Proving which isomer is lower

Example 1: the molecule CH₅BS (SMILES CBS) or the molecule CH₅BS (SMILES BCS), in 6-31G

A. The molecule CH₅BS (SMILES CBS). Its nuclei are fixed at these points, in Å:
C 0.236 −1.755 0
B −0.64 −0.448 0
S 0.058 1.171 0
H4 0.002 −2.371 0.868
H5 0.002 −2.371 −0.868
H6 1.311 −1.581 0
H7 −1.809 −0.493 0
H8 1.35 0.846 0
We keep 18 electrons in 34 localized RHF/6-31G orbitals, and freeze 14 core electrons. They are 9 filled, 8 empty valence and 17 outer. Its Hartree–Fock energy is −462.93907 hartree.

B. The molecule CH₅BS (SMILES BCS). Its nuclei are fixed at these points, in Å:
B 0.385 −1.826 0
C −0.591 −0.602 0
S 0.222 1.051 0
H4 1.542 −1.683 0
H5 −0.089 −2.894 0
H6 −1.242 −0.634 0.877
H7 −1.242 −0.634 −0.877
H8 −0.904 1.768 0
We keep 18 electrons in 34 localized RHF/6-31G orbitals, and freeze 14 core electrons. They are 9 filled, 8 empty valence and 17 outer. Its Hartree–Fock energy is −462.88305 hartree.

Each has a Hamiltonian H in its orbitals, defined by its integrals rounded to doubles. Let E(A) and E(B) be their lowest singlet energies, in this finite basis and not the continuum. They are in millihartree, each measured from its own Hartree–Fock energy as rounded above. Hartree–Fock means the solution that our iterations reach, which need not be the lowest. Bounds are proved, rounding errors included, and other numbers are only computed. The bounds on each energy are rounded outwards, and their sums and differences come from the printed numbers. A solve can stop short of its optimum, usually by under 0.1 millihartree, so two solves of the same program can differ slightly. We want the change in total energy from A to B, with the nuclei fixed. Hartree–Fock puts it at 56.02, so it is D = 56.02 + E(B) − E(A).

To gauge the correlation, we look at some of the strongest pair excitations, which move both electrons of a filled orbital i to an empty one a. Each couples to Hartree–Fock by K = (ia|ia) and lies Δ above it, so mixing in that one alone changes the energy by Δ/2 − √(Δ²/4 + K²).
A. Pair excitations: σ(C–H6) → σ*(C–H6) has K = 158 and Δ = 1699, which give −14.6; σ(S–H8) → σ*(S–H8) has K = 142 and Δ = 1376, which give −14.5.
B. Pair excitations: σ(C–H7) → σ*(C–H7) has K = 156 and Δ = 1696, which give −14.2; σ(S–H8) → σ*(S–H8) has K = 141 and Δ = 1392, which give −14.1.

A lower bound L comes from a semidefinite program that writes H − L as a sum of squares, plus terms that vanish at this electron number and spin. The P, Q and G conditions supply the squares O†O in which O is a sum of terms a_p a_q (P), of terms a†_p a†_q (Q), or of terms a†_p a_q and a constant (G). The T2′ condition supplies (C + u)†(C + u) + (C + v)(C + v)†, whose three-body parts cancel. Here C is a sum of cubic terms a†_p a_q a_r, and u and v are sums of single annihilators. We use the doublet part of T2′, in which C has spin ½ and is a sum of terms E_pq a_r, where E_pq = a†_p↑ a_q↑ + a†_p↓ a_q↓. The dual program minimizes the energy over one- and two-electron density matrices that give the vanishing terms a zero mean and no allowed square a negative one. No real state need have these relaxed density matrices. A square's mean is a quadratic form in its coefficients, so each condition says that this form's matrix has no negative eigenvalue. To write it, we normal-order the terms with respect to Hartree–Fock, and count distinct products of spin-orbital operators as orthonormal.

Upper bounds come from selected-CI trial states. For each energy we try two or more choices of orbitals and starting point, suggested by a rough solve with T2′ in full, and keep the most promising.

Errors don't cancel when we bound each energy separately: a lower bound on D needs lower bounds on the energies that it adds and upper bounds on those that it subtracts. We first compute a series of bounds on each energy, from cheap to costly. To see which of them matter for D, we then start from the cheapest and bring in the others one at a time. Each step goes where the slack is, as judged from the bounds already in use. We estimate each energy as its trial state's plus the second-order perturbation correction, and a bound's slack as its distance from that estimate. If a lower bound passes the estimate, we measure the slack from that bound instead. Where a second-order correction has too many terms to sum, we estimate it from a random sample of them. Until the sign of D is proved, we aim to prove the sign of its present estimate. A lower bound is raised by allowing T2′ on more index triples pqr, with any u and v. Occupied means filled in Hartree–Fock, and outer orbitals are the empty ones beyond the valence shells. We give the lowest eigenvalue of that T2′ matrix at the previous lower bound's relaxed density matrices, in thousandths. A negative eigenvalue is a violation, and any above −0.05 is shown as 0.

We start with the smallest trial states, and the lower bounds from P, Q and G alone:
energy | determinants | in | upper bound | correction | estimate | lower bound
E(A) | 999 | localized orbitals | −177.47 | −50.73 | −228.20 | −320.88
E(B) | 999 | localized orbitals | −178.51 | −51.09 | −229.60 | −313.56
So D ≥ 56.02 − 313.56 + 177.47 = −80.07 and D ≤ 56.02 − 178.51 + 320.88 = 198.39, and we estimate D ≈ 54.62.

Step 1, aiming to prove D > 0. The slack that we can reduce is 50.73 above E(A) and 83.96 below E(B).
We take the next lower bound on E(B), which allows T2′ on the 2754 triples with q and r occupied, where the lowest eigenvalue is −23.3. Then E(B) ≥ −282.27, which gains 31.29.
So D ≥ 56.02 − 282.27 + 177.47 = −48.78.

Step 2, aiming to prove D > 0. The slack that we can reduce is 50.73 above E(A) and 52.67 below E(B).
We take the next lower bound on E(B), which allows T2′ on the 18054 triples with q or r occupied, where the lowest eigenvalue is −16.7. Then E(B) ≥ −247.26, which gains 35.01.
So D ≥ 56.02 − 247.26 + 177.47 = −13.77.

Step 3, aiming to prove D > 0. The slack that we can reduce is 50.73 above E(A) and 17.66 below E(B).
We take the next trial state for E(A), of about 5,000 determinants. Then E(A) ≤ −209.89, which gains 32.42, and the correction of −27.95 makes the estimate −237.84.
So D ≥ 56.02 − 247.26 + 209.89 = 18.65.

That proves that A lies below B. We go on to narrow the interval.

Step 4. The slack that we can reduce is 83.04 below E(A), 27.95 above E(A), 17.66 below E(B) and 51.09 above E(B).
We take the next lower bound on E(A), which allows T2′ on the 2754 triples with q and r occupied, where the lowest eigenvalue is −22.7. Then E(A) ≥ −284.64, which gains 36.24.
So D ≤ 56.02 − 178.51 + 284.64 = 162.15.

Step 5. The slack that we can reduce is 46.80 below E(A), 27.95 above E(A), 17.66 below E(B) and 51.09 above E(B).
We take the next trial state for E(B), of about 10,000 determinants. Then E(B) ≤ −214.36, which gains 35.85, and the correction of −16.26 makes the estimate −230.62.
So D ≤ 56.02 − 214.36 + 284.64 = 126.30.

Step 6. The slack that we can reduce is 46.80 below E(A), 27.95 above E(A), 16.64 below E(B) and 16.26 above E(B).
We take the next lower bound on E(A), which allows T2′ on the 18054 triples with q or r occupied, where the lowest eigenvalue is −17.3. Then E(A) ≥ −252.00, which gains 32.64.
So D ≤ 56.02 − 214.36 + 252.00 = 93.66.

Step 7. The slack that we can reduce is 14.16 below E(A), 27.95 above E(A), 16.64 below E(B) and 16.26 above E(B).
We take the next trial state for E(A), of about 25,000 determinants. Then E(A) ≤ −224.27, which gains 14.38, and the correction of −15.54 makes the estimate −239.81.
So D ≥ 56.02 − 247.26 + 224.27 = 33.03.

Step 8. The slack that we can reduce is 12.19 below E(A), 15.54 above E(A), 16.64 below E(B) and 16.26 above E(B).
We take the next lower bound on E(B), which allows T2′ on all 39304 triples, where the lowest eigenvalue is −4.6. Then E(B) ≥ −236.70, which gains 10.56.
So D ≥ 56.02 − 236.70 + 224.27 = 43.59.

Step 9. The slack that we can reduce is 12.19 below E(A), 15.54 above E(A) and 16.26 above E(B).
We take the next trial state for E(B), of about 50,000 determinants. Then E(B) ≤ −223.90, which gains 9.54, and the correction of −8.65 makes the estimate −232.55.
So D ≤ 56.02 − 223.90 + 252.00 = 84.12.

Step 10. The slack that we can reduce is 12.19 below E(A), 15.54 above E(A) and 8.65 above E(B).
We take the next trial state for E(A), of about 120,000 determinants. Then E(A) ≤ −231.15, which gains 6.88, and the correction of −7.57 makes the estimate −238.72.
So D ≥ 56.02 − 236.70 + 231.15 = 50.47.

Step 11. The slack that we can reduce is 13.28 below E(A), 7.57 above E(A) and 8.65 above E(B).
We take the next lower bound on E(A), which allows T2′ on all 39304 triples, where the lowest eigenvalue is −4.1. Then E(A) ≥ −242.45, which gains 9.55.
So D ≤ 56.02 − 223.90 + 242.45 = 74.57.

Step 12. The slack that we can reduce is 7.57 above E(A) and 8.65 above E(B).
We take the next trial state for E(B), of about 500,000 determinants. Then E(B) ≤ −230.02, which gains 6.12, and the correction of −4.92 makes the estimate −234.94.
So D ≤ 56.02 − 230.02 + 242.45 = 68.45.

Step 13. The slack that we can reduce is 7.57 above E(A) and 4.92 above E(B).
We take the next trial state for E(A), of about 2 million determinants. Then E(A) ≤ −237.14, which gains 5.99, and the correction of −2.88 makes the estimate −240.02.
So D ≥ 56.02 − 236.70 + 237.14 = 56.46.

Step 14. The slack that we can reduce is 4.92 above E(B).
We take the next trial state for E(B), of about 1.9 million determinants. Then E(B) ≤ −232.09, which gains 2.07, and the correction of −2.28 makes the estimate −234.37.
So D ≤ 56.02 − 232.09 + 242.45 = 66.38.

In the end 56.46 ≤ D ≤ 66.38, which is about 35.4 to 41.7 kcal/mol. The estimated slack that remains is 4.76 in the lower bounds and 5.16 in the upper bounds.

Example 2: methanesulfenic acid or the molecule CH₄OS (SMILES COS), in 6-31G

The definitions and methods carry over from above, with every symbol now referring to this example.

A. Methanesulfenic acid (CH₄OS, SMILES CSO). Its nuclei are fixed at these points, in Å:
C 0.005 0.432 −1.392
S 0.009 −0.604 0.099
O −0.116 0.56 1.273
H4 −0.883 1.055 −1.389
H5 −0.017 −0.254 −2.232
H6 0.905 1.039 −1.427
H7 0.756 0.762 1.632
We keep 20 electrons in 32 localized RHF/6-31G orbitals, and freeze 14 core electrons. They are 10 filled, 6 empty valence and 16 outer. Its Hartree–Fock energy is −512.43847 hartree.

B. The molecule CH₄OS (SMILES COS). Its nuclei are fixed at these points, in Å:
C −0.018 0.257 −1.544
O 0.066 −0.605 −0.431
S −0.094 0.094 1.061
H4 0.805 0.978 −1.552
H5 0.053 −0.388 −2.419
H6 −0.969 0.796 −1.564
H7 1.203 0.41 1.264
We keep 20 electrons in 32 localized RHF/6-31G orbitals, and freeze 14 core electrons. They are 10 filled, 6 empty valence and 16 outer. Its Hartree–Fock energy is −512.41751 hartree.

Let E(A) and E(B) be their lowest singlet energies, in this finite basis and not the continuum. They are in millihartree, each measured from its own Hartree–Fock energy as rounded above. We want the change in total energy from A to B, with the nuclei fixed. Hartree–Fock puts it at 20.96, so it is D = 20.96 + E(B) − E(A).

A. Pair excitations: σ(O–H7) → σ*(O–H7) has K = 181 and Δ = 2116, which give −15.4; σ(S–O) → σ*(S–O) has K = 152 and Δ = 1571, which give −14.6.
B. Pair excitations: σ(O–S) → σ*(O–S) has K = 155 and Δ = 1567, which give −15.2; σ(C–O) → σ*(C–O) has K = 176 and Δ = 2078, which give −14.8.

We start with the smallest trial states, and the lower bounds from P, Q and G alone:
energy | determinants | in | upper bound | correction | estimate | lower bound
E(A) | 3,000 | localized orbitals | −258.79 | −39.53 | −298.32 | −387.57
E(B) | 2,000 | localized orbitals | −248.92 | −46.49 | −295.41 | −391.23
So D ≥ 20.96 − 391.23 + 258.79 = −111.48 and D ≤ 20.96 − 248.92 + 387.57 = 159.61, and we estimate D ≈ 23.87.

Step 1, aiming to prove D > 0. The slack that we can reduce is 39.53 above E(A) and 95.82 below E(B).
We take the next lower bound on E(B), which allows T2′ on the 3200 triples with q and r occupied, where the lowest eigenvalue is −20.4. Then E(B) ≥ −355.20, which gains 36.03.
So D ≥ 20.96 − 355.20 + 258.79 = −75.45.

Step 2, aiming to prove D > 0. The slack that we can reduce is 39.53 above E(A) and 59.79 below E(B).
We take the next lower bound on E(B), which allows T2′ on the 22120 triples with at least one index occupied, where the lowest eigenvalue is −22.4. Then E(B) ≥ −306.28, which gains 48.92.
So D ≥ 20.96 − 306.28 + 258.79 = −26.53.

Step 3, aiming to prove D > 0. The slack that we can reduce is 39.53 above E(A) and 10.87 below E(B).
We take the next trial state for E(A), of about 15,000 determinants. Then E(A) ≤ −278.20, which gains 19.41, and the correction of −20.53 makes the estimate −298.73.
So D ≥ 20.96 − 306.28 + 278.20 = −7.12.

Step 4, aiming to prove D > 0. The slack that we can reduce is 20.53 above E(A) and 10.87 below E(B).
We take the next trial state for E(A), of about 150,000 determinants. Then E(A) ≤ −290.97, which gains 12.77, and the correction of −8.76 makes the estimate −299.73.
So D ≥ 20.96 − 306.28 + 290.97 = 5.65.

That proves that A lies below B. We go on to narrow the interval.

Step 5. The slack that we can reduce is 87.84 below E(A), 8.76 above E(A), 10.87 below E(B) and 46.49 above E(B).
We take the next lower bound on E(A), which allows T2′ on the 3200 triples with q and r occupied, where the lowest eigenvalue is −24.9. Then E(A) ≥ −354.27, which gains 33.30.
So D ≤ 20.96 − 248.92 + 354.27 = 126.31.

Step 6. The slack that we can reduce is 54.54 below E(A), 8.76 above E(A), 10.87 below E(B) and 46.49 above E(B).
We take the next lower bound on E(A), which allows T2′ on the 22120 triples with at least one index occupied, where the lowest eigenvalue is −22.4. Then E(A) ≥ −306.79, which gains 47.48.
So D ≤ 20.96 − 248.92 + 306.79 = 78.83.

Step 7. The slack that we can reduce is 7.06 below E(A), 8.76 above E(A), 10.87 below E(B) and 46.49 above E(B).
We take the next trial state for E(B), of about 20,000 determinants. Then E(B) ≤ −279.33, which gains 30.41, and the correction of −20.82 makes the estimate −300.15.
So D ≤ 20.96 − 279.33 + 306.79 = 48.42.

Step 8. The slack that we can reduce is 7.06 below E(A), 8.76 above E(A), 6.13 below E(B) and 20.82 above E(B).
We take the next trial state for E(B), of about 200,000 determinants. Then E(B) ≤ −291.38, which gains 12.05, and the correction of −9.79 makes the estimate −301.17.
So D ≤ 20.96 − 291.38 + 306.79 = 36.37.

Step 9. The slack that we can reduce is 7.06 below E(A), 8.76 above E(A), 5.11 below E(B) and 9.79 above E(B).
We take the next trial state for E(B), of about 2 million determinants. Then E(B) ≤ −297.41, which gains 6.03, and the correction of −3.40 makes the estimate −300.81.
So D ≤ 20.96 − 297.41 + 306.79 = 30.34.

Step 10. The slack that we can reduce is 7.06 below E(A), 8.76 above E(A) and 5.47 below E(B).
We take the next trial state for E(A), of about 750,000 determinants. Then E(A) ≤ −296.06, which gains 5.09, and the correction of −5.96 makes the estimate −302.02.
So D ≥ 20.96 − 306.28 + 296.06 = 10.74.

Step 11. The slack that we can reduce is 4.77 below E(A), 5.96 above E(A) and 5.47 below E(B).
We take the next trial state for E(A), of about 2.2 million determinants. Then E(A) ≤ −298.37, which gains 2.31, and the correction of −3.18 makes the estimate −301.55.
So D ≥ 20.96 − 306.28 + 298.37 = 13.05.

Step 12. The slack that we can reduce is 5.24 below E(A) and 5.47 below E(B).
We take the next lower bound on E(B), which allows T2′ on all 32768 triples, where the lowest eigenvalue is −1.3. Then E(B) ≥ −303.66, which gains 2.62.
So D ≥ 20.96 − 303.66 + 298.37 = 15.67.

Step 13. The slack that we can reduce is 5.24 below E(A).
We take the next lower bound on E(A), which allows T2′ on all 32768 triples, where the lowest eigenvalue is −1.5. Then E(A) ≥ −304.26, which gains 2.53.
So D ≤ 20.96 − 297.41 + 304.26 = 27.81.

In the end 15.67 ≤ D ≤ 27.81, which is about 9.8 to 17.5 kcal/mol. The estimated slack that remains is 5.56 in the lower bounds and 6.58 in the upper bounds.